Free energy of a sixteen-vertex model on the square lattice

Each edge of the infinite square lattice is empty (0) or carries a bond (1). A vertex has Boltzmann weight 3 with no bond, one bond or four bonds; 1 with two bonds at a right angle; 2 with three bonds; and is otherwise forbidden. Bound κ = lim Z^(1/N), where Z sums these weights on a rectangle of N vertices, with the outgoing edges free. The free energy per vertex is −kT ln κ.

Bounds are rounded outwards (lower ones down, upper ones up), and the gaps between them come from the printed numbers.

Let λₙ and μₙ be the growth factors of Z per row on an open strip and on a cylinder, with rows of n vertices. Building Z column by column instead uses a matrix S that is symmetric, because the weights are mirror symmetric. Rayleigh's principle for S, with half of a strip as trial vector, gives κ^(n−m) ≥ λₙ/λₘ for even m < n, and tr Sⁿ gives κⁿ ≤ μₙ for even n (Calkin–Wilf).

Each growth factor is the top eigenvalue of a transfer matrix T, in which a row stands for the n edges that lead to the next. Rows equivalent under spatial symmetry form one class. Entry (i, j) sums the weights of all rows of class j that can follow one of class i. Rows that are forbidden, or that nothing can follow, are left out.

With no vertices a row is one free edge, so λ₀ = 2.
Strip of 1, on 0, 1: T = [9 7; 7 7], so λ₁ = 8 + 5√2 ≈ 15.071.
Strip of 2, on 00, 01, 11: T = [45 66 25; 33 52 23; 25 46 29] has the characteristic factor x³ − 126x² + 1292x − 488, so λ₂ ≈ 114.78.
Cylinder of 2, joined both ways round, on 00, 01, 11: T = [27 30 15; 15 27 10; 15 20 17] has the characteristic factor x² − 64x + 324, so μ₂ = 32 + 10√7 ≈ 58.458.
Strip of 3, on 000, 001, 010, 011, 101, 111: T = [216 324 162 240 120 90; 162 264 120 192 102 80; 162 240 99 174 90 75; 120 192 87 192 80 97; 120 204 90 160 72 82; 90 160 75 194 82 115] maps (29, 23, 21, 19, 18, 17) to (25368, 20134, 18498, 16460, 15792, 14982), so 16460/19 ≤ λ₃ ≤ 14982/17. Numerically, λ₃ ≈ 874.78.
Cylinder of 3, on 000, 001, 011, 111: T = [108 270 180 50; 90 183 140 35; 60 140 118 50; 50 105 150 63] maps (46, 34, 27, 26) to (20308, 15052, 12006, 11558), so 20308/46 ≤ μ₃ ≤ 12006/27. Numerically, μ₃ ≈ 443.06.
Strip of 4, on 0000, 0001, 0010, 0011, 0101, 0110, 0111, 1001, 1011, 1111: T = [1053 1566 1566 1170 1170 585 870 585 870 325; 783 1260 1170 948 948 435 700 513 750 285; 783 1170 1125 903 813 378 630 435 655 260; 585 948 903 937 705 330 698 375 723 340; 585 948 813 705 577 300 578 375 513 270; 585 870 756 660 600 477 786 325 520 325; 435 700 630 698 578 393 784 285 610 383; 585 1026 870 750 750 325 570 477 606 265; 435 750 655 723 513 260 610 303 589 338; 325 570 520 680 540 325 766 265 676 461] maps (49, 39, 36, 32, 28, 29, 26, 31, 25, 24) to (326517, 258815, 239599, 213447, 188279, 192875, 174873, 205541, 167275, 159275), so 205541/31 ≤ λ₄ ≤ 174873/26. Numerically, λ₄ ≈ 6667.6.
Cylinder of 4, on 0000, 0001, 0011, 0101, 0111, 1111: T = [567 1620 1260 630 900 175; 405 1242 900 450 670 125; 315 900 802 330 640 165; 315 900 660 247 490 140; 225 670 640 245 662 190; 175 500 660 280 760 257] maps (45, 33, 27, 24, 22, 21) to (151590, 111676, 90994, 81343, 73949, 71032), so 73949/22 ≤ μ₄ ≤ 81343/24. Numerically, μ₄ ≈ 3375.5.

Each eigenvalue lies between a Rayleigh quotient and the largest ratio (Tv)ᵢ/vᵢ of a positive vector (Collatz–Wielandt), and what follows uses those enclosures unrounded, or the exact values. The table takes the best m, and gives the least gap so far in ln κ over the estimated entropy, Δ ≈ 1.15 per vertex.
n | m | κ ≥ | κ ≤ | gap/Δ | time
1 | 0 | 7.5355 | – | – | <0.01 s
2 | 0 | 7.5756 | 7.6458 | 0.80% | <0.01 s
3 | 2 | 7.6213 | – | 0.28% | <0.01 s
4 | 2 | 7.62169 | 7.62228 | 0.0067% | <0.01 s
5 | 4 | 7.62215 | – | 0.0015% | <0.01 s
6 | 4 | 7.6221637 | 7.6221712 | 8.6×10⁻⁵% | <0.01 s
7 | 6 | 7.62217018 | – | 1.2×10⁻⁵% | <0.01 s
8 | 6 | 7.6221702546 | 7.6221703558 | 1.2×10⁻⁶% | <0.01 s
9 | 8 | 7.6221703462 | – | 1.1×10⁻⁷% | <0.01 s

Altogether 7.6221703462 ≤ κ ≤ 7.6221703558, so 2.0310611514 ≤ ln κ ≤ 2.0310611528. With all weights raised to the powers 1 ∓ 0.0001, μ₈ gives κ ≤ 7.6214993082 and κ ≤ 7.6228414766. As ln κ is convex in that power, chords to κ ≥ 7.6221703462 bound its slope, the mean log weight per vertex: 0.880415 ≤ ⟨ln w⟩ ≤ 0.880460. So the entropy has 1.150601 ≤ ln κ − ⟨ln w⟩ ≤ 1.150647.